Rydberg blockade on a 9×3 array, at detuning Δ = 2

27 atoms sit on a square grid of spacing 1:
  1  2  3
  4  5  6
  7  8  9
 10 11 12
 13 14 15
 16 17 18
 19 20 21
 22 23 24
 25 26 27
A radius of 1.6 blockades 74 pairs. No such pair may be doubly excited. In units of half the Rabi frequency, H = −Σ σˣᵢ − Δk on the allowed configurations, where k counts excited atoms and Δ = 2. Bound the lowest energy E₀.

Bounds, including those on Hψ/ψ, ⟨k⟩ and the cliques' levels, are rounded outwards (lower ones down, upper ones up). Widths come from the printed bounds.

Keeping the blockade only inside the cliques {1,2,4,5}, {3}, {6,9}, {7,8,10,11}, {12,15}, {13,14,16,17}, {18,21}, {19,20,22,23}, {24,26,27}, {25} enlarges the space, which can only lower the energy. Each clique is then a superatom whose drive grows as √size, with lowest level −(2 + √(4 + 4×4))/2 > −3.237, −(2 + √(4 + 4×3))/2 = −3, −(2 + √(4 + 4×2))/2 > −2.733 and −(2 + √(4 + 4×1))/2 > −2.415, so E₀ ≥ −4×3.237 − 3 − 3×2.733 − 2×2.415 = −28.977.

Off-diagonal elements are ≤ 0, so E₀ ≥ min Hψ/ψ for any ψ > 0 (Barta). The N(k) configurations with k excitations leave at most F(k) atoms free to be excited. Take ψ = 1.08ᵏ. Then Hψ/ψ (last column) is lowest for an excited set that leaves the most free:
k | N | such a set | its free atoms | F | −k/1.08 − 2k − 1.08F ≥
0 | 1 | {} | {1…27} | 27 | −29.16
1 | 27 | {1} | {3,6…27} | 23 | −27.77
2 | 277 | {1,3} | {7…27} | 21 | −28.54
3 | 1379 | {1,3,7} | {9,12…27} | 17 | −27.14
4 | 3604 | {1,3,7,9} | {13…27} | 15 | −27.91
5 | 5148 | {1,3,7,9,13} | {15,18…27} | 11 | −26.51
6 | 4090 | {1,3,7,9,13,15} | {19…27} | 9 | −27.28
7 | 1770 | {1,3,7,9,13,15,19} | {21,24,25,26,27} | 5 | −25.89
8 | 385 | {1,3,7,9,13,15,19,21} | {25,26,27} | 3 | −26.65
9 | 35 | {1,3,7,9,13,15,19,21,25} | {27} | 1 | −27.42
10 | 1 | {1,3,7,9,13,15,19,21,25,27} | {} | 0 | −29.26
So this ψ gives E₀ ≥ −29.26. From above, ψ = 3.5ᵏ weights the rows by N×12.25ᵏ, mostly k = 6 (2.4%), k = 7 (12.7%), k = 8 (33.8%), k = 9 (37.7%) and k = 10 (13.2%). The unrounded weights give ⟨k⟩ ≥ 8.457, so E₀ ≤ −(2 + 2/3.5)⟨k⟩ ≤ −21.74.

Now let ψ be any function of k. Barta gives E₀ ≥ −26.71 if every ratio r(k) = ψ(k+1)/ψ(k) has F(k)r(k) ≤ 26.71 − 2k − k/r(k−1). Rounding each down:
  r(0) = 26.71/27 → 0.9892
  r(1) = (26.71 − 2 − 1/0.9892)/23 → 1.0303
  r(2) = (26.71 − 4 − 2/1.0303)/21 → 0.9889
  r(3) = (26.71 − 6 − 3/0.9889)/17 → 1.0397
  r(4) = (26.71 − 8 − 4/1.0397)/15 → 0.9908
  r(5) = (26.71 − 10 − 5/0.9908)/11 → 1.0603
  r(6) = (26.71 − 12 − 6/1.0603)/9 → 1.0056
  r(7) = (26.71 − 14 − 7/1.0056)/5 → 1.1497
  r(8) = (26.71 − 16 − 8/1.1497)/3 → 1.2505
  r(9) = (26.71 − 18 − 9/1.2505)/1 → 1.5128
and finally 26.71 − 20 − 10/1.5128 ≈ 0.10 ≥ 0. This is a tridiagonal eigenproblem with squared off-diagonals (k+1)F(k) = 27, 46, 63, 68, 75, 66, 63, 40, 27, 10. Rayleigh's upper bound replaces F(k) by its mean (k+1)N(k+1)/N(k), giving 27, 2²×277/27 ≈ 41.0, 3²×1379/277 ≈ 44.8, 4²×3604/1379 ≈ 41.8, 5²×5148/3604 ≈ 35.7, 6²×4090/5148 ≈ 28.6, 7²×1770/4090 ≈ 21.2, 8²×385/1770 ≈ 13.9, 9²×35/385 ≈ 7.36, 10²×1/35 ≈ 2.86.

Or each excited atom brings its own factor:
atoms | neighbours | factor | true occupation ≈
1, 3, 25, 27 | 1: {2,4,5} | 1.7 | 0.84
2, 26 | 2: {1,3,4,5,6} | 0.31 | 0.003
4, 6, 22, 24 | 4: {1,2,5,7,8} | 0.81 | 0.004
7, 9, 19, 21 | 7: {4,5,8,10,11} | 1.7 | 0.83
10, 12, 16, 18 | 10: {7,8,11,13,14} | 0.81 | 0.01
13, 15 | 13: {10,11,14,16,17} | 1.7 | 0.82
5, 23 | 5: {1,2,3,4,6,7,8,9} | 0.22 | <0.0001
8, 20 | 8: {4,5,6,7,9,10,11,12} | 0.31 | 0.004
11, 17 | 11: {7,8,9,10,12,13,14,15} | 0.22 | <0.0001
14 | 14: {10,11,12,13,15,16,17,18} | 0.31 | 0.004
Of the 16,717 configurations, none is worse than the first of these three:
  {5,11,17,23} excited, none free: −8 − 4/0.22 ≥ −26.182
  {2,8,14,20,26} excited, none free: −10 − 5/0.31 ≥ −26.130
  {5,10,12,17,23} excited, none free: −10 − 3/0.22 − 2/0.81 ≥ −26.106
So E₀ ≥ −26.182, against −29.26 with one factor.

Barta's and Rayleigh's bounds, each optimized separately, with parameters counted after symmetry and widths relative to the 4.2598 that driving provably gains below −20:
  ψ(k), from the two tridiagonal eigenvalues (10 parameters): [−26.7070, −21.9360], 112%
  a factor per excited atom (10 parameters, 0.1 s): [−25.8958, −24.2523], 39%
  × a function of k (19 parameters, 0.5 s): [−25.0776, −24.2540], 19%
  × a factor per free atom (28 parameters, 0.9 s): [−24.3479, −24.2593], 2.1%
  × pair factors at distance 2 in the blockade graph (51 parameters, 4 s): [−24.3039, −24.2594], 1.0%
  eigenvector (all 16,717 configurations): [−24.2599, −24.2598]

Eigenvectors also give E₀ ≥ −22.2157 at Δ = 1.75 and −26.3815 at 2.25. By concavity in Δ, the ground state's ⟨k⟩ lies between 4(24.2598 − 22.2157) = 8.1764 and 4(26.3815 − 24.2598) = 8.4868.